Necessary and sufficient conditions for the finite-range well (1 − r³)² to bind

In the continuum in three dimensions, H = −∇² − g v(r) (ħ = 1, mass ½), with v(r) = (1 − r³)² for r < 1 and v = 0 beyond. For angular momenta ℓ = 0, 1, 2, 3, 4, 5 and 15, bound the coupling at which the first bound state appears.

Bounds and their coefficients are rounded outwards (lower bounds down, sufficient couplings up). The table of lower bounds and the errors come from the printed numbers.

With t = ln r and λ = ℓ + ½, a sector binds exactly when some w(t), which stands for √r times the radial function, has ∫(w′² + λ²w²) dt < g∫q w² dt, where q = r²v. Hölder's inequality and the sharp Sobolev inequality on the line then require g^p I(p) ≥ C(2λ)^(2p−1), with I(p) = ∫q^p dt and C = p^p Γ(p)²/((p − 1)^(p−1) Γ(2p)) (Glaser–Martin–Grosse–Thirring). p = 1 is Bargmann's condition.

I(1) = ∫₀¹ [r − 2r⁴ + r⁷] dr = 1/2 − 2/5 + 1/8 = 9/40 = 0.225, so g ≥ 80λ/9
I(5/4) ≈ 0.135030, so g ≥ 12.794λ^(6/5)
I(3/2) ≈ 0.0833333, so g ≥ 13.385λ^(4/3)
I(2) = ∫₀¹ [r³ − 4r⁶ + 6r⁹ − 4r¹² + r¹⁵] dr = 1/4 − 4/7 + 3/5 − 4/13 + 1/16 = 243/7280 ≈ 0.0333791, so g ≥ 12.640λ^(3/2)
I(3) = ∫₀¹ [r⁵ − 6r⁸ + 15r¹¹ − 20r¹⁴ + 15r¹⁷ − 6r²⁰ + r²³] dr = 1/6 − 2/3 + 5/4 − 4/3 + 5/6 − 2/7 + 1/24 = 1/168 ≈ 0.00595238, so g ≥ 10.654λ^(5/3)
I(4) = ∫₀¹ [r⁷ − 8r¹⁰ + 28r¹³ − 56r¹⁶ + 70r¹⁹ − 56r²² + 28r²⁵ − 8r²⁸ + r³¹] dr = 1/8 − 8/11 + 2 − 56/17 + 7/2 − 56/23 + 14/13 − 8/29 + 1/32 = 59049/51887264 ≈ 0.00113802, so g ≥ 9.3422λ^(7/4)
I(6) = ∫₀¹ [r¹¹ − 12r¹⁴ + 66r¹⁷ − 220r²⁰ + 495r²³ − 792r²⁶ + 924r²⁹ − 792r³² + 495r³⁵ − 220r³⁸ + 66r⁴¹ − 12r⁴⁴ + r⁴⁷] dr = 1/12 − 4/5 + 11/3 − 220/21 + 165/8 − 88/3 + 154/5 − 24 + 55/4 − 220/39 + 11/7 − 4/15 + 1/48 = 1/21840 ≈ 0.0000457875, so g ≥ 7.8881λ^(11/6)
p → ∞ is Hardy's bound. q peaks at r ≈ 0.630, where dq/dr = 2r − 10r⁴ + 8r⁷ vanishes, and q ≤ 0.22323 gives g ≥ 4.4796λ².

The resulting lower bounds on g are:
ℓ | p = 1 | 5/4 | 3/2 | 2 | 3 | 4 | 6 | ∞
0 | 4.44 | 5.56 | 5.31 | 4.46 | 3.35 | 2.77 | 2.21 | 1.11
1 | 13.3 | 20.8 | 22.9 | 23.22 | 20.9 | 18.9 | 16.5 | 10.0
2 | 22.2 | 38.4 | 45.4 | 49.9 | 49.0 | 46.4 | 42.3 | 27.9
3 | 31.1 | 57.5 | 71.1 | 82.7 | 85.9 | 83.6 | 78.4 | 54.8
4 | 40.0 | 77.7 | 99.4 | 120 | 130.6 | 129.8 | 124.3 | 90.7
5 | 48.8 | 98.9 | 129 | 163 | 182.5 | 184.5 | 179.5 | 135
15 | 137 | 343 | 517 | 771 | 1026 | 1131 | 1200 | 1076

As v never rises, the s wave also needs √g ∫√v dr ≥ π/2 (Calogero–Cohn), and ∫√v dr ≈ 0.750000 gives g ≥ 4.38. Martin's s-wave condition is g² ∫v dr ∫r²v dr ≥ 1. Here ∫v dr = 1 − 1/2 + 1/7 = 9/14 ≈ 0.642857 and ∫r²v dr = 1/3 − 1/3 + 1/9 = 1/9 ≈ 0.111111, so g ≥ 3.74.

Any trial w gives a sufficient coupling, the left side's integral over the right's. Calogero's has a kink at r = R, and the Sobolev optimizers are smooth.
ℓ = 0: √min(r/R, R/r) with R = 0.53 gives 1/0.16022, or 6.25. √sech(ln(r/0.48)) gives (3π/8)/0.202687, or 5.82.
ℓ = 1: min(r/R, R/r)^(3/2) with R = 0.56 gives 3/0.10046, or 29.9. sech(3 ln(r/0.52)/2) gives 4/0.164545, or 24.31.
ℓ = 2: min(r/R, R/r)^(5/2) with R = 0.58 gives 5/0.072273, or 69.2. sech(5 ln(r/0.55)/2) gives (20/3)/0.128701, or 51.80.
ℓ = 3: min(r/R, R/r)^(7/2) with R = 0.59 gives 7/0.055981, or 125.1. sech²(7 ln(r/0.55)/4) gives (56/5)/0.126859, or 88.29.
ℓ = 4: min(r/R, R/r)^(9/2) with R = 0.61 gives 9/0.045470, or 198. sech²(9 ln(r/0.57)/4) gives (72/5)/0.107992, or 133.35.
ℓ = 5: min(r/R, R/r)^(11/2) with R = 0.61 gives 11/0.038173, or 289. sech³(11 ln(r/0.57)/6) gives (704/35)/0.107121, or 187.8.
ℓ = 15: min(r/R, R/r)^(31/2) with R = 0.63 gives 31/0.014281, or 2171. sech⁸(31 ln(r/0.61)/16) gives (1015808/12155)/0.0685064, or 1220.0.

A validated node count gives the true thresholds, and relative errors are measured from the middle of its interval. The table has them for the better upper bound and for the best finite p above. Its last columns share out the latter's loss, unless that is negligible, between the two inequalities, in the true state (uncertified).
ℓ | between | upper bound's error | p | its error | Hölder's share | Sobolev's
0 | 5.680 and 5.681 | 2.5% | 5/4 | 2.1% | 87% | 13%
1 | 24.036 and 24.037 | 1.1% | 2 | 3.4% | 79% | 21%
2 | 51.376 and 51.377 | 0.82% | 2 | 2.9% | 78% | 22%
3 | 87.603 and 87.604 | 0.78% | 3 | 1.9% | 75% | 25%
4 | 132.708 and 132.709 | 0.48% | 3 | 1.6% | 76% | 24%
5 | 186.70 and 186.71 | 0.59% | 4 | 1.2% | 71% | 29%
15 | 1217.79 and 1217.80 | 0.18% | 6 | 1.5% | 60% | 40%